Delsarte–Yudin bounds for 126 particles on the sphere S²⁰ with the exponential repulsion exp(−1.5r)

N = 126 classical particles lie on the unit sphere in ℝ²¹, and r is the chord between two. The energy E sums exp(−1.5r) over all 7875 pairs, and E₀ is its minimum.

Bounds are rounded outwards (lower ones down, upper ones up). Gaps come from the printed bounds, and shares of the gap are rounded so that they add up.

Write exp(−1.5r) as f(t), with t = x·y = 1 − r²/2. The zonal polynomials of S²⁰ are P₁ = t, P₂ = (21t² − 1)/20, P₃ = (23t³ − 3t)/20, P₄ = (575t⁴ − 138t² + 3)/440, … By the addition theorem, each structure factor S_k = 1 + (1/63) Σ_pairs P_k(t) is a sum of squares. For h = Σ c_k P_k,
E = 7938 c₀ − 63 h(1) + Σ_pairs (f − h) + 63 Σ_(k≥1) c_k S_k,
so E₀ ≥ 7938 c₀ − 63 h(1) if h ≤ f and c₁, c₂, … ≥ 0.

Where should h touch f? The uniform moments are ⟨t^j⟩ = 0, 1/21, 0, 1/161, … If S₁ to S_m vanished, a particle's 125 partners would have Σ t^j = 126⟨t^j⟩ − 1 = −1, 5, −1, −5/23, … up to j = m. Rule m, the Gauss or Radau quadrature for these sums, puts w partners at each root t of a polynomial. As f's derivatives are nonnegative, its Hermite interpolant there is an h ≤ f. Each has c_k ≥ 0, and proves E₀ ≥ 63 Σ w f. The last column is the rule's own 1 + Σ w P_(m+1)(t), which no real configuration can make negative. All entries are calculated from the unrounded t and w.
m | polynomial | t (w) | f(t) | lower bound | S_(m+1)
1 | 125t + 1 | −0.008 (125) | 0.1189 | 936.0 | −5.2
2 | (t + 1)(31t − 1) | −1 (4.88), 1/31 (120.13) | 0.04979, 0.1241 | 954.31 | −4.5
3 | 26t² + 5t − 1 | −0.315 (37.28), 0.122 (87.72) | 0.08784, 0.1370 | 963.714 | 0.79
At m = 4 the rule needs w = −1.3 at t = −1. Rule 3 has S₅ = 1.4, S₆ = 1.1, S₇ = 0.89, S₈ = 0.99, S₉ = 1.0, and nothing negative up to k = 16, so by duality those degrees add nothing.

For an explicit h of degree 3, round the nodes to −0.3, −0.3, 0.1, 0.1 (doubled where h is tangent). Calculated unrounded and shown to 7 decimals, f's divided differences are
order 0: 0.0890393, 0.0890393, 0.1336593, 0.1336593
order 1: 0.0828298, 0.11155, 0.1494357
order 2: 0.0718006, 0.0947141
order 3: 0.0572838
h = 0.0890393 + 0.0828298(t + 0.3) + 0.0718006(t + 0.3)² + 0.0572838(t + 0.3)²(t − 0.1)
= 0.1198347 + 0.1276286t + 0.1004425t² + 0.0572838t³
= 0.1246177 + 0.1351004 P₁ + 0.0956595 P₂ + 0.049812 P₃.
Here f − h = (t + 0.3)²(t − 0.1)² f⁽⁴⁾(ξ)/24 ≥ 0, h(1) = 0.40519 and E₀ ≥ 963.68.

The best of 85 numerical descents has, numerically, 126 inequivalent sites, with t from −0.519 to 0.270. Its verified energy gives 963.714 ≤ E₀ ≤ 964.080. Random positions average 984.32, so the correlation energy (the amount that the upper bound saves) is 20.24. Relative to the correlation energy, the gap is 139% at degree 1, 48% at 2 and 1.8% at 3.

Of the remaining gap of 0.366, Σ (f − h) supplies 89.3% (all shares are uncertified, and from unrounded values). Here the trial's pairs are assigned to the relaxed optimum's nearest shell in t:
r | partners, relaxed | partners, trial | share of gap
1.325 | 87.7 | 89.81 | 58.0%
1.621 | 37.3 | 35.19 | 31.3%
The S_k supply 10.7%. Forbidding P_k at degree 3 adds the last column to the relative gap. A 0 means zero within the solvers' tolerance.
k | c_k | relaxed S_k | trial S_k | share of gap | loss
1 | 0.135 | 0 | 3.0×10⁻¹¹ | under 0.1% | 1600%
2 | 0.0966 | 0 | 0.00016 | 0.3% | 137%
3 | 0.0508 | 0 | 0.012 | 10.4% | 46%

No slack term can exceed the gap, so a ground state has every r ≥ 0.17 (by interval bounds on the last f − h; the trial's least is 1.209) and S₁ ≤ 0.366/(63c₁) ≤ 0.044, or |Σx| ≤ 2.4.